The spinless Salpeter equation for a particle of mass 1 in the exponential well

In the continuum in three dimensions (ħ = c = 1), H = √(p² + 1) + V(r), with V = −e^(−0.2r). Bound the lowest level E for ℓ = 0, 1 and 2. Gaps are relative to the binding energy below 1.

Bounds are rounded outwards (lower ones down, upper ones up). Gaps and other percentages come from the printed numbers.

Two local substitutes for the root give lower bounds. One is Herbst's inequality, which in the sector ℓ is |p| ≥ C/r with C = 2Γ(ℓ/2 + 1)²/Γ(ℓ/2 + ½)². It's applied after √(p² + 1) ≥ s|p| + √(1 − s²) for any s in [0, 1]. The other uses that the square root is operator monotone: for any φ(r), 1 + p² ≥ M = 1 + φ′ + (2ℓ + 2)φ/r − φ², so H ≥ V + √M if M ≥ 0. From above, the root lies below each tangent (1 + p² + μ²)/(2μ), which gives a Schrödinger operator, and Ritz's method can take it exactly in momentum space. All bounds are proved in interval arithmetic. Brackets show the gap to the best bound on the other side.

For ℓ = 0, where the binding energy is about 0.488 (uncertified):
- With C = 2/π and s = 0.43, V + 0.43C/r ≥ −0.5607, with its minimum at r ≈ 1.3, and the mass adds about 0.9028, so E ≥ 0.342 (35%).
- φ = 0.403r e^(−0.2r) gives M = 1 + 1.209e^(−0.2r) − 0.0806r e^(−0.2r) − 0.162409r²e^(−0.4r) and E ≥ 0.485 (5.6%), tightest at r ≈ 0 and 4.0.
- φ = 0.21r e^(−0.2r) + 0.43r/(2 + r) gives M = 1 + 0.63e^(−0.2r) − 0.042r e^(−0.2r) + 1.29/(2 + r) − 0.0441r²e^(−0.4r) − 0.1806r²e^(−0.2r)/(2 + r) − 0.43r/(2 + r)² − 0.1849r²/(2 + r)² and E ≥ 0.5076 (0.99%), tightest at r ≈ 2.4.
- The best φ solves a Klein–Gordon problem: a validated node count shows 1 + p² ≥ max(0.51144 − V, 0)², so E ≥ 0.51144 (0.20%).
- The nonrelativistic tangent μ = 1 adds 1 to the level of p²/2 + V, at most −0.470643, so E ≤ 0.52936 (3.7%).
- The tangent μ = 1.15 adds about 1.009783 to the level of p²/2.3 + V, at most −0.490251, so E ≤ 0.51954 (1.7%).
- The radial function e^(−0.6r) has ⟨V⟩ = −216/343 ≈ −0.629738 and ⟨p²⟩ = 0.36, so Jensen's inequality would put its kinetic term below 1.166191. Its momentum density, ∝ p²/(p² + 0.36)⁴, gives about 1.150506, so E ≤ 0.52077 (1.9%).
- Polynomials of 4, 6 and 8 terms times e^(−1.2r) give E ≤ 0.5124272, 0.5124228 and 0.5124228 (1.3 s).
So 0.51144 ≤ E ≤ 0.5124228, a gap of 0.20%. The last Ritz step gained under 0.1% of that.

For ℓ = 1, where the binding energy is about 0.312 (uncertified):
- With C = π/2 and s = 0.52, V + 0.52C/r ≥ −0.2804, with its minimum at r ≈ 2.6, and the mass adds about 0.8542, so E ≥ 0.573 (37%).
- φ = 0.36r e^(−0.2r) gives M = 1 + 1.8e^(−0.2r) − 0.072r e^(−0.2r) − 0.1296r²e^(−0.4r) and E ≥ 0.672 (5.1%), tightest at r ≈ 0 and 4.3.
- φ = 0.09r e^(−0.2r) + 0.72r/(2 + r) gives M = 1 + 0.45e^(−0.2r) − 0.018r e^(−0.2r) + 3.6/(2 + r) − 0.0081r²e^(−0.4r) − 0.1296r²e^(−0.2r)/(2 + r) − 0.72r/(2 + r)² − 0.5184r²/(2 + r)² and E ≥ 0.6805 (2.4%), tightest at r ≈ 3.6.
- The best φ gives E ≥ 0.68741 (0.19%).
- The nonrelativistic tangent μ = 1 adds 1 to the level of p²/2 + V, at most −0.291380, so E ≤ 0.70862 (6.8%).
- The tangent μ = 1.18 adds about 1.013729 to the level of p²/2.36 + V, at most −0.319188, so E ≤ 0.69455 (2.3%).
- The radial function r e^(−0.65r) has ⟨V⟩ = −371293/759375 ≈ −0.488946 and ⟨p²⟩ = 0.4225, so Jensen's inequality would put its kinetic term below 1.192687. Its momentum density, ∝ p⁴/(p² + 0.4225)⁶, gives about 1.181279, so E ≤ 0.69234 (1.6%).
- Polynomials of 4, 6 and 8 terms times r e^(−r) give E ≤ 0.6880153, 0.6880107 and 0.6880107 (0.9 s).
So 0.68741 ≤ E ≤ 0.6880107, a gap of 0.19%. The last Ritz step gained under 0.1% of that.

For ℓ = 2, where the binding energy is about 0.185 (uncertified):
- With C = 8/π and s = 0.55, V + 0.55C/r ≥ −0.0993, with its minimum at r ≈ 3.9, and the mass adds about 0.8352, so E ≥ 0.735 (43%).
- φ = 0.33r e^(−0.2r) gives M = 1 + 2.31e^(−0.2r) − 0.066r e^(−0.2r) − 0.1089r²e^(−0.4r) and E ≥ 0.798 (9.4%), tightest at r ≈ 4.9.
- φ = 0.12r e^(−0.2r) + 0.58r/(2 + r) gives M = 1 + 0.84e^(−0.2r) − 0.024r e^(−0.2r) + 4.06/(2 + r) − 0.0144r²e^(−0.4r) − 0.1392r²e^(−0.2r)/(2 + r) − 0.58r/(2 + r)² − 0.3364r²/(2 + r)² and E ≥ 0.8076 (4.2%), tightest at r ≈ 4.7.
- The best φ gives E ≥ 0.81503 (0.20%).
- The nonrelativistic tangent μ = 1 adds 1 to the level of p²/2 + V, at most −0.163968, so E ≤ 0.83604 (11%).
- The tangent μ = 1.19 adds about 1.015168 to the level of p²/2.38 + V, at most −0.194221, so E ≤ 0.82095 (3.2%).
- The radial function r² e^(−0.66r) has ⟨V⟩ ≈ −0.372488 and ⟨p²⟩ = 0.4356, so Jensen's inequality would put its kinetic term below 1.198166. Its momentum density, ∝ p⁶/(p² + 0.4356)⁸, gives about 1.189796, so E ≤ 0.81731 (1.2%).
- Polynomials of 4, 6 and 8 terms times r² e^(−r) give E ≤ 0.8154141, 0.8153923 and 0.8153923 (0.9 s).
So 0.81503 ≤ E ≤ 0.8153923, a gap of 0.20%. The last Ritz step gained under 0.1% of that.

The step from ℓ = 0 to ℓ = 1 is therefore between 0.1749 and 0.1766.